Lowest level of a quantum-well structure with 350 meV barriers

In this cross-section the outer rectangles reach to infinity. The inner columns are 4, 3 and 8 nm wide, and the inner rows, from the top, 4, 5 and 4 nm high.

  1   [2]   3    4    5
  6   [7]   8   [9]  10
 11  [12] [13] [14]  15
[16] [17] [18] [19]  20
 21   22  [23]  24   25

Brackets mark the well material, with V = 0 and effective mass m = 0.067. Elsewhere V = 350 meV and m = 0.1. Bound the lowest level E of −∇·c∇ + V in the plane, where c = (38.1/m) meV·nm², and its binding energy below the continuum of the quantum wells. Then bound the probabilities of some well-occupied rectangles.

Bounds, including those on the binding energy and probabilities, are rounded outwards (lower ones down, upper ones up). Gaps, binding energies and the probabilities' ranges come from the printed bounds.

In meV and nm, c = 568.7 in the well and 381.0 outside. Motion along any one column or row costs at least that line's one-dimensional lowest level ε.

line | well widths | ε ≥
column 1, 6, 11, 16, 21 | 4 nm | 110
column 2, 7, 12, 17, 22 | unbounded | 0
column 3, 8, 13, 18, 23 | unbounded | 0
column 4, 9, 14, 19, 24 | 13 nm | 21.6
column 5, 10, 15, 20, 25 | no well | 350
row 1, 2, 3, 4, 5 | 4 nm | 110
row 6, 7, 8, 9, 10 | 4 nm and 8 nm | 45.2
row 11, 12, 13, 14, 15 | 15 nm | 17.1
row 16, 17, 18, 19, 20 | unbounded | 0
row 21, 22, 23, 24, 25 | 3 nm | 147.6

The outermost lines put the continuum's edge between 110.016 and 110.017. With ε as the potential along the other axis, and the smaller c throughout, the adiabatic bound is E ≥ 20.2 by columns and 29.5 by rows. Hard walls around a 15×9 nm rectangle give E ≤ 568.7×34π²/2025 ≤ 94.3, already a bound state.

Hersch's method gives each shared border its own number p, and adds p∫ψ² over that border to the energy on one side and −p∫ψ² on the other, which changes nothing in total. Each rectangle then separates into intervals with these Robin coefficients at their ends (c∂ψ/∂n + pψ = 0), and E is at least the lowest rectangle's level. The table gives each interval's two coefficients and its ground state, with rounded constants and coordinates measured within the rectangle, and adds up the exact levels, each rounded down.

rectangle | x ends: ground state | y ends: ground state | level ≥
1 | (open, −308): exp(0.808x) | (−146, open): exp(−0.383y) | 350 − 249.0 − 56.0 = 45.0
2 | (308, 286): cos(0.437x − 0.89) | (−192, open): exp(−0.338y) | 108.5 − 64.9 = 43.6
3 | (−286, −246): cosh(0.834(3−x) − 1.0) | (−126, open): exp(−0.331y) | 350 − 265.1 − 41.7 = 43.2
4 | (246, 238): sin(0.287x + 0.42) | (−358, open): exp(−0.940y) | 350 + 31.3 − 336.4 = 44.9
5 | (−238, open): exp(−0.625x) | (−244, open): exp(−0.640y) | 350 − 148.7 − 156.3 = 45.0
6 | (open, −356): exp(0.934x) | (8, 146): cos(0.263y − 0.080) | 350 − 332.7 + 26.2 = 43.5
7 | (356, 138): sin(0.392x + 0.56) | (−162, 192): sinh(0.279(4−y) + 1.2) | 87.2 − 44.4 = 42.8
8 | (−138, −192): cosh(0.613x − 0.68) | (−248, 126): cosh(0.653(4−y) + 0.56) | 350 − 143.4 − 162.6 = 44.0
9 | (192, 352): sin(0.261(8−x) + 0.40) | (−94, 358): sin(0.0859(4−y) + 0.14) | 38.6 + 4.2 = 42.8
10 | (−352, open): exp(−0.924x) | (−28, 244): sin(0.229(4−y) + 0.34) | 350 − 325.3 + 20.0 = 44.7
11 | (open, −304): exp(0.798x) | (−150, −8): cosh(0.409(5−y) − 0.051) | 350 − 242.6 − 63.7 = 43.7
12 | (304, −54): sin(0.192x + 0.34) | (2, 162): cos(0.197y − 0.018) | 20.8 + 22.0 = 42.8
13 | (54, −26): cos(0.107x − 0.72) | (32, 248): sin(0.253(5−y) + 0.53) | 6.5 + 36.3 = 42.8
14 | (26, 348): sin(0.189(8−x) + 0.30) | (36, 94): cos(0.200y − 0.31) | 20.2 + 22.6 = 42.8
15 | (−348, open): exp(−0.913x) | (28, 28): cos(0.166y − 0.42) | 350 − 317.9 + 10.5 = 42.6
16 | (open, −160): exp(0.281x) | (338, 150): sin(0.394y + 0.59) | −45.1 + 88.2 = 43.1
17 | (160, −68): sin(0.0748x + 0.26) | (272, −2): sin(0.263y + 0.50) | 3.1 + 39.4 = 42.5
18 | (68, 8): cos(0.202x − 0.54) | (178, −32): sin(0.185y + 0.53) | 23.1 + 19.5 = 42.6
19 | (−8, 354): sin(0.155(8−x) + 0.24) | (310, −36): sin(0.226y + 0.39) | 13.5 + 29.0 = 42.5
20 | (−354, open): exp(−0.929x) | (322, −28): sin(0.249y + 0.29) | 350 − 329.0 + 23.6 = 44.6
21 | (open, −42): exp(0.110x) | (open, −338): exp(0.887y) | 350 − 4.7 − 299.9 = 45.4
22 | (42, −204): cosh(0.545x + 0.21) | (open, −272): exp(0.714y) | 350 − 113.1 − 194.2 = 42.7
23 | (204, 142): cos(0.417x − 0.71) | (open, −178): exp(0.313y) | 98.7 − 55.8 = 42.9
24 | (−142, 114): cosh(0.373(8−x) + 1.1) | (open, −310): exp(0.814y) | 350 − 53.0 − 252.3 = 44.7
25 | (−114, open): exp(−0.299x) | (open, −322): exp(0.845y) | 350 − 34.2 − 272.2 = 43.6

Hence E ≥ 42.5, set by rectangles 17 and 19. Subdividing tightens this. Each row below uses the optimal p on its grid for the lower bound, and Rayleigh–Ritz with piecewise biquadratic functions for the upper one. Those end in exponential tails.

parts per inner side | per open side | numbers p | lower | upper | gap/binding | time
1 | 1 | 40 | 42.87 | 46.32 | 5.2% | 10 ms
2 | 2 | 180 | 43.53 | 44.16 | 0.95% | 30 ms
4 | 4 | 760 | 43.85 | 44.02 | 0.26% | 90 ms
8 | 8 | 3120 | 43.955 | 43.999 | 0.067% | 0.5 s
16 | 17 | 13284 | 43.985 | 43.996 | 0.017% | 3.3 s

It binds by 66.020 to 66.032 meV (the table divides by the first), where the adiabatic bound allows 80.6 and the certificate 67.6.

Add a potential ±v where the ground state has probability P. As a trial state it gives E(±v) ≤ E ± vP, so with E ≤ 43.996, Hersch's lower bounds on E(+v) and E(−v) confine P.

place | v | E(+v) ≥ | E(−v) ≥ | proved range of P | best trial state
14 | 2 | 44.602 | 43.293 | 30.3% to 35.2% | 32.8%
19 | 5 | 44.744 | 43.120 | 14.9% to 17.6% | 16.2%
13 | 5 | 44.647 | 43.238 | 13.0% to 15.2% | 14.1%
18 | 5 | 44.414 | 43.478 | 8.3% to 10.4% | 9.3%
the barrier | 5 | 44.108 | 43.801 | 2.2% to 3.9% | 3.1%